Ising triangular-lattice fragment of five spins with a uniform cavity mode

With Pauli matrices X, Y, Z, and no cut-off on the quanta, whose energy is the unit,
H = h + a†a + gV(a + a†), g = 0.2,
h = 0.25(X₁ + X₂ + X₃ + X₄ + X₅) + 0.25(Z₁Z₂ + Z₂Z₃ + Z₂Z₅ + Z₃Z₄ + Z₃Z₅),
V = Z₁ + Z₂ + Z₃ + Z₄ + Z₅.
Enclose the lowest energy E.

Bounds are rounded outwards (lower ones down, upper ones up). Gaps come from the printed numbers.

h has the lowest level −1.4929. With |A|² = A†A, dropping |a + gV|² leaves h − 0.04V² ≥ −1.615, where
V² = 5 + 2(Z₁Z₂ + Z₁Z₃ + Z₁Z₄ + Z₁Z₅ + Z₂Z₃ + Z₂Z₄ + Z₂Z₅ + Z₃Z₄ + Z₃Z₅ + Z₄Z₅).
The bound ignores the commutators
C = [h, V] = −0.5i(Y₁ + Y₂ + Y₃ + Y₄ + Y₅),
D = [V, C] = −X₁ − X₂ − X₃ − X₄ − X₅,
C†C = 1.25 + 0.5(Y₁Y₂ + Y₁Y₃ + Y₁Y₄ + Y₁Y₅ + Y₂Y₃ + Y₂Y₄ + Y₂Y₅ + Y₃Y₄ + Y₃Y₅ + Y₄Y₅).

Eigenstates have ⟨[H, Va]⟩ = ⟨(C − V)a − gV²⟩ = 0. Adding cg times this and its adjoint turns the square into |a + g(1 − c)V − gcC|², and leaves h − g²[(1 + c²)V² − c(1 − c)D + c²C†C]. Its lowest level, a lower bound on E for any c, is at least −1.597 at c = 0.15, −1.595 at 0.2, −1.595 at 0.25, −1.597 at 0.3 and −1.606 at 0.4 (near the best of eleven values tried, 20 ms in all). For c = 0.25 the operator is
h − 0.0425V² + 0.0075D − 0.0025C†C = −0.215625 + 0.2425(X₁ + X₂ + X₃ + X₄ + X₅) − 0.00125(Y₁Y₂ + Y₁Y₃ + Y₁Y₄ + Y₁Y₅ + Y₂Y₃ + Y₂Y₄ + Y₂Y₅ + Y₃Y₄ + Y₃Y₅ + Y₄Y₅) + 0.165(Z₁Z₂ + Z₂Z₃ + Z₂Z₅ + Z₃Z₄ + Z₃Z₅) − 0.085(Z₁Z₃ + Z₁Z₄ + Z₁Z₅ + Z₂Z₄ + Z₄Z₅).

The adiabatic bound works with the coordinate q = (a + a†)/2 instead. The zero-point energy of an oscillator of frequency κ gives a†a ≥ (1 − κ²)q² − (1 − κ)/2, and what is left can be minimized at each q. The lowest level of h + 0.4qV is concave in q, so it lies above its chords, and its slope is at most 2 in size. At q = 0, ±0.2, …, ±1.2 it is at least −1.493, −1.519, −1.59, −1.701, −1.845, −2.019, −2.218. With κ = 0.6 the worst piece is −1.493 − 0.13q + 0.64q² − 0.2, at q ≈ 0.102, so E ≥ −1.700. A finer and wider grid gives −1.670 at κ = 0.7, and a coherent state at q = 0 gives E ≤ −1.492.

Ritz gives −1.554 with 1 quantum, −1.5631 with 2 and −1.564482 with 4. From below, E ≥ x if every 32×32 pivot Fₙ = h + n − x − (n + 1)g²VFₙ₊₁⁻¹V is positive, where a completed square shows Fₙ ≥ n/2 for large n. With that and Ritz at 16 quanta, E is in [−1.5644999, −1.5644998] (60 ms). Relative to the shift from h's level (≈ 0.0716) the gaps are 71% (square), 43% (commutator) and 147% (adiabatic).

uncertified means | h | V² | D | C†C
lowest level at c = 0 | −1.47 | 3.62 | 4.43 | 1.58
at c = 0.25 | −1.47 | 3.66 | 4.41 | 1.57
Ritz state, with ⟨a†a⟩ ≈ 0.060 | −1.45 | 3.41 | 4.25 | 1.84

As g varies, with the lower bounds on the left:
g | square | commutator (c) | adiabatic (κ) | E | coherent state
0.05 | −1.500 | −1.499 (0.25) | −1.503 (0.98) | [−1.497, −1.496] | −1.492
0.1 | −1.520 | −1.515 (0.25) | −1.534 (0.92) | [−1.509, −1.508] | −1.492
0.15 | −1.557 | −1.545 (0.25) | −1.587 (0.82) | [−1.530, −1.529] | −1.492
0.2 | −1.615 | −1.595 (0.25) | −1.670 (0.7) | [−1.565, −1.564] | −1.492
0.3 | −1.873 | −1.840 (0.15) | −2.000 (0.25) | [−1.744, −1.743] | −1.577
0.4 | −2.977 | −2.972 (0.03) | −3.383 (0.05) | [−2.919, −2.918] | −2.896